Thermal magnetization of the spin-½ Ising antiferromagnet in a tilted field on the sodalite net at T = 3

The infinite sodalite net has sites A to F in each cell (x,y,z). The bonds are A–B, A–C, A–D(1,0,0), A–E(0,0,−1), B–C(0,1,0), B–D, B–F(0,0,−1), C–E, C–F(1,0,0), D–E(0,1,0), D–F, E–F and their translates, where a bare letter means cell 0. Each site has Pauli matrices X, Y, Z, and H is the sum of ZᵢZⱼ over bonds and −2 Xᵢ − 2 Zᵢ over sites. Bound ⟨Z₁⟩, where spin 1 is on A, in any equilibrium state at temperature T = 3 that has all of H's symmetries.

Bounds are rounded outwards (lower ones down, upper ones up), unless marked "about". Gaps come from the printed numbers.

In equilibrium no local operator a can lower the free energy, which gives the energy–entropy balance ⟨a†[H,a]⟩/T ≥ ⟨a†a⟩ ln(⟨a†a⟩/⟨aa†⟩). The right side is convex, and so at least its tangent (1 + t)⟨a†a⟩ − c⟨aa†⟩ whenever c ≥ eᵗ.

Number the nearby sites 2 = B, 3 = C, 4 = D(1,0,0), 5 = E(0,0,−1), 6 = C(0,1,0), 7 = D, 8 = F(0,0,−1). Then [H, X₁] = 2iY₁Z₂ + 2iY₁Z₃ + 2iY₁Z₄ + 2iY₁Z₅ − 4iY₁ and [H, Z₁] = 4iY₁, and so on. Symmetry, with complex conjugation, reduces the averages needed below to m₁ = ⟨Z₁⟩, m₂ = ⟨Z₁Z₂⟩, m₃ = ⟨X₁⟩, m₄ = ⟨X₁Z₂⟩, m₅ = ⟨Z₁Z₂Z₃⟩, m₆ = ⟨Z₁Z₂Z₅⟩, m₇ = ⟨Z₂Z₃⟩ and m₈ = ⟨Z₂Z₅⟩. Each inequality is scaled to whole numbers.

For a lower bound:
a = X₁X₂ + iX₁Y₂ + iY₁X₂ − Y₁Y₂ has ⟨a†a⟩ = 4 − 8m₁ + 4m₂, ⟨aa†⟩ = 4 + 8m₁ + 4m₂ and ⟨a†[H,a]⟩ = −32 + 112m₁ − 80m₂ + 16m₃ − 16m₄ + 32m₅ + 16m₆ − 32m₇ − 16m₈, and with t = −1/8, c = 23/26 gives −829 + 4010m₁ − 2077m₂ + 416m₃ − 416m₄ + 832m₅ + 416m₆ − 832m₇ − 416m₈ ≥ 0.
a = X₂ + iY₂ + Z₁X₂ + iZ₁Y₂ has ⟨a†a⟩ = 4 − 4m₂, ⟨aa†⟩ = 4 + 8m₁ + 4m₂ and ⟨a†[H,a]⟩ = −8 + 24m₁ − 16m₂ + 16m₃ − 16m₅ − 8m₆ + 16m₇ + 8m₈, and with t = 1/2, c = 5/3 gives −3 + 32m₁ + 11m₂ + 8m₃ − 8m₅ − 4m₆ + 8m₇ + 4m₈ ≥ 0.
a = X₂ + iY₂ + Z₁X₂ + iZ₁Y₂, again, with t = 1, c = 11/4 gives 1 + 90m₁ + 41m₂ + 16m₃ − 16m₅ − 8m₆ + 16m₇ + 8m₈ ≥ 0.
a = X₂ + iY₂ + Z₂ + iZ₁Y₂ has ⟨a†a⟩ = 4 − 2m₂ + 2m₃ + 2m₄, ⟨aa†⟩ = 4 + 4m₁ + 2m₂ − 2m₃ − 2m₄ and ⟨a†[H,a]⟩ = 4 + 20m₁ − 16m₂ + 12m₃ + 16m₄ − 8m₅ − 4m₆ + 8m₇ + 4m₈, and with t = 3/2, c = 9/2 gives 14 + 37m₁ + 13m₂ − 15m₃ − 13m₄ − 4m₅ − 2m₆ + 4m₇ + 2m₈ ≥ 0.
Stationarity, ⟨[H, Y₂]⟩ = 0, gives m₁ − m₃ + 2m₄ = 0.
Added with weights 1, 17, 33, 40, 466, these make −287 + 9470m₁ − 17m₂ + 14m₃ − 4m₄ + 8m₅ + 4m₆ − 8m₇ − 4m₈ ≥ 0. As no m exceeds 1 in size, m₁ ≥ 114/4735, about 0.024.

For an upper bound:
a = X₂ − iY₂ has ⟨a†a⟩ = 2 + 2m₁, ⟨aa†⟩ = 2 − 2m₁ and ⟨a†[H,a]⟩ = 8 − 8m₁ − 16m₂ + 4m₃, and with t = 1, c = 11/4 gives 25 − 73m₁ − 32m₂ + 8m₃ ≥ 0.
The positive operator (1 − Z₃)(1 − Z₁) gives 1 − 2m₁ + m₂ ≥ 0.
Added with weights 1, 31, these make 56 − 135m₁ − m₂ + 8m₃ ≥ 0. As no m exceeds 1 in size, m₁ ≤ 13/27, about 0.481.

Imposing this for every a on k connected sites, at 12 equally spaced t up to ±2.75, with stationarity and positive density matrices on k + 1 sites, is a semidefinite program. Gaps are relative to the last interval's midpoint, 0.211.
k | shapes of k sites | unknown averages | m₁ ≥ | m₁ ≤ | gap | time
1 | 1 | 6 | −0.036 | 0.373 | 194% | 0.07 s
2 | 1 | 34 | 0.109 | 0.299 | 90% | 0.2 s
3 | 2 | 245 | 0.139 | 0.282 | 68% | 8 s

At k = 3, the range is [−0.945, 0.563] without the balance inequalities, [0.112, 0.316] with only the negative t, [0.124, 0.286] with only the positive t, and [0.130, 0.285] with four t up to ±2.25. Leaving out stationarity gives [0.111, 0.321]. At other temperatures, with the t spaced to suit, it is [0.110, 0.132] at T = 12, [0.147, 0.211] at T = 6, [0.121, 0.310] at T = 3/2 and [0.127, 0.303] at T = 3/4.